Local energies for atoms coupled to cavities on a graph of six sites and seven bonds

The bonds ⟨ij⟩ are 1–2, 1–3, 2–3, 3–4, 4–5, 4–6, 5–6. N bosonic excitations hop by −Σ t(bᵢ†bⱼ + bⱼ†bᵢ). On sites 1, 2, 5 and 6 a two-level atom holds at most one, at energy δ, and elsewhere a cavity holds any number, at energy 0. Enclose the lowest eigenvalue E₀ for
  (a) N = 3; t = 1 on 3–4 and 2 elsewhere; δ = 4
  (b) N = 3; t = 1 on 1–2, 3–4, 5–6 and 2 elsewhere; δ = −1
  (c) N = 3; t = 1; δ = −4

Bounds are rounded outwards (lower ones down, upper ones up). Percentages come from the rounded numbers as printed.

(a) Use the symmetric wavefunction ψ of the N positions, labelled by the sites' occupations. A hop from a site with n bosons then carries a factor n. No off-diagonal element is positive, so by Perron–Frobenius some ground state is nonnegative and has every symmetry. Up to the site permutations (1 5 2 6)(3 4) and (1 2), the amplitudes (with their weights) are ψ₁ on 111000 (12), ψ₂ on 110100 (12), ψ₃ on 110010 (24), ψ₄ on 102000 (12), ψ₅ on 101100 (24), ψ₆ on 101010 (48), ψ₇ on 100200 (12), ψ₈ on 003000 (2), ψ₉ on 002100 (6). The weight w counts the configurations that share an amplitude, times N!/Π nᵢ!. H is symmetric for the squared norm Σ wψ², and ⟨H⟩ = Σ wψ(Hψ)/Σ wψ². On the amplitudes, H acts as
  (Hψ)₁ = 8ψ₁ − ψ₂ − 4ψ₄
  (Hψ)₂ = −ψ₁ + 8ψ₂ − 4ψ₃ − 4ψ₅
  (Hψ)₃ = −2ψ₂ + 10ψ₃ − 4ψ₆
  (Hψ)₄ = −4ψ₁ + 2ψ₄ − 2ψ₅ − 2ψ₈
  (Hψ)₅ = −2ψ₂ − ψ₄ + 2ψ₅ − 4ψ₆ − ψ₇ − 2ψ₉
  (Hψ)₆ = −2ψ₃ − 2ψ₅ + 3ψ₆ − 2ψ₇
  (Hψ)₇ = −2ψ₅ − 8ψ₆ + 2ψ₇ − 2ψ₉
  (Hψ)₈ = −12ψ₄ − 3ψ₉
  (Hψ)₉ = −8ψ₅ − 4ψ₇ − ψ₈ − 2ψ₉
The row sums are 3, −1, 4, −6, −8, −3, −10, −15, −15, so E₀ ≥ −15 (Gershgorin).

For any positive ψ, the lowest level is a weighted average of the entry-by-entry ratios Hψ/ψ, as the overlap of ψ with that nonnegative ground state shows. So the least ratio is a lower bound (Barta), while ⟨H⟩ is an upper bound. ψ = (1, 1, 1, 2, 2, 1, 2, 4, 4) gives Hψ = (−1, −5, 4, −12, −14, −7, −16, −36, −36), with ratios −1, −5, 4, −6, −7, −7, −8, −9, −9. The least gives E₀ ≥ −9, and ⟨H⟩ = (−12 − 60 + 96 − 288 − 672 − 336 − 384 − 288 − 864)/(12 + 12 + 24 + 48 + 96 + 48 + 48 + 32 + 96) = −27/4 = −6.75.

ψ = (2, 3, 2, 6, 8, 4, 9, 17, 20) gives Hψ = (−11, −18, −2, −46, −61, −26, −70, −132, −157), with ratios of about −5.5, −6, −1, −7.67, −7.625, −6.5, −7.78, −7.76, −7.85. The least gives E₀ ≥ −7.85, and ⟨H⟩ = (−264 − 648 − 96 − 3312 − 11712 − 4992 − 7560 − 4488 − 18840)/(48 + 108 + 96 + 432 + 1536 + 768 + 972 + 578 + 2400) ≤ −7.4822.

Hence −7.85 ≤ E₀ ≤ −7.4822, a gap of 4.9% of the trial energy's depth below the best unsymmetrized configuration (at 0). Numerically (uncertified) E₀ ≈ −7.5565, so the lower bound has 80% of the slack.

(b) Now
  (Hψ)₁ = −2ψ₁ − ψ₂ − 4ψ₄
  (Hψ)₂ = −ψ₁ − 2ψ₂ − 4ψ₃ − 4ψ₅
  (Hψ)₃ = −2ψ₂ − 4ψ₃ − 4ψ₆
  (Hψ)₄ = −4ψ₁ − 2ψ₄ − 2ψ₅ − 2ψ₈
  (Hψ)₅ = −2ψ₂ − ψ₄ − 2ψ₅ − 4ψ₆ − ψ₇ − 2ψ₉
  (Hψ)₆ = −2ψ₃ − 2ψ₅ − 5ψ₆ − 2ψ₇
  (Hψ)₇ = −2ψ₅ − 8ψ₆ − 2ψ₇ − 2ψ₉
  (Hψ)₈ = −12ψ₄ − 3ψ₉
  (Hψ)₉ = −8ψ₅ − 4ψ₇ − ψ₈ − 2ψ₉
The row sums are −7, −11, −10, −10, −12, −11, −14, −15, −15, so E₀ ≥ −15.

ψ = (2, 3, 3, 3, 4, 4, 5, 5, 6) gives Hψ = (−19, −36, −34, −32, −50, −44, −62, −54, −69), with ratios of about −9.5, −12, −11.33, −10.67, −12.5, −11, −12.4, −10.8, −11.5. The least gives E₀ ≥ −25/2 = −12.5, and ⟨H⟩ = (−456 − 1296 − 2448 − 1152 − 4800 − 8448 − 3720 − 540 − 2484)/(48 + 108 + 216 + 108 + 384 + 768 + 300 + 50 + 216) ≤ −11.5304.

ψ = (5, 10, 9, 8, 14, 12, 17, 14, 20) gives Hψ = (−52, −117, −104, −92, −161, −140, −198, −156, −234), with ratios of about −10.4, −11.7, −11.56, −11.5, −11.5, −11.67, −11.65, −11.14, −11.7. The least gives E₀ ≥ −117/10 = −11.7, and ⟨H⟩ = (−3120 − 14040 − 22464 − 8832 − 54096 − 80640 − 40392 − 4368 − 28080)/(300 + 1200 + 1944 + 768 + 4704 + 6912 + 3468 + 392 + 2400) ≤ −11.5914.

Hence −11.7 ≤ E₀ ≤ −11.5914, a gap of 1.3% of the trial energy's depth below the best unsymmetrized configuration (at −3). Numerically E₀ ≈ −11.5962, so the lower bound has 96% of the slack.

(c) Now
  (Hψ)₁ = −8ψ₁ − ψ₂ − 2ψ₄
  (Hψ)₂ = −ψ₁ − 8ψ₂ − 2ψ₃ − 2ψ₅
  (Hψ)₃ = −ψ₂ − 13ψ₃ − 2ψ₆
  (Hψ)₄ = −2ψ₁ − 5ψ₄ − 2ψ₅ − ψ₈
  (Hψ)₅ = −ψ₂ − ψ₄ − 5ψ₅ − 2ψ₆ − ψ₇ − ψ₉
  (Hψ)₆ = −ψ₃ − ψ₅ − 11ψ₆ − ψ₇
  (Hψ)₇ = −2ψ₅ − 4ψ₆ − 5ψ₇ − ψ₉
  (Hψ)₈ = −6ψ₄ − 3ψ₉
  (Hψ)₉ = −4ψ₅ − 2ψ₇ − ψ₈ − 2ψ₉
The row sums are −11, −13, −16, −10, −11, −14, −12, −9, −9, so E₀ ≥ −16.

ψ = (1, 3, 6, 1, 2, 3, 2, 1, 2) gives Hψ = (−13, −41, −87, −12, −24, −43, −28, −12, −17), with ratios of about −13, −13.67, −14.5, −12, −12, −14.33, −14, −12, −8.5. The least gives E₀ ≥ −29/2 = −14.5, and ⟨H⟩ = (−156 − 1476 − 12528 − 144 − 1152 − 6192 − 672 − 24 − 204)/(12 + 108 + 864 + 12 + 96 + 432 + 48 + 2 + 24) ≤ −14.1101.

ψ = (2, 6, 15, 2, 3, 7, 4, 2, 2) gives Hψ = (−26, −86, −215, −22, −43, −99, −56, −18, −26), with ratios of about −13, −14.33, −14.33, −11, −14.33, −14.14, −14, −9, −13. The least gives E₀ ≥ −43/3 ≥ −14.3334, and ⟨H⟩ = (−624 − 6192 − 77400 − 528 − 3096 − 33264 − 2688 − 72 − 312)/(48 + 432 + 5400 + 48 + 216 + 2352 + 192 + 8 + 24) = −7761/545 ≤ −14.2403.

Hence −14.3334 ≤ E₀ ≤ −14.2403, a gap of 4.2% of the trial energy's depth below the best unsymmetrized configuration (at −12). Numerically E₀ ≈ −14.2592, so the lower bound has 80% of the slack.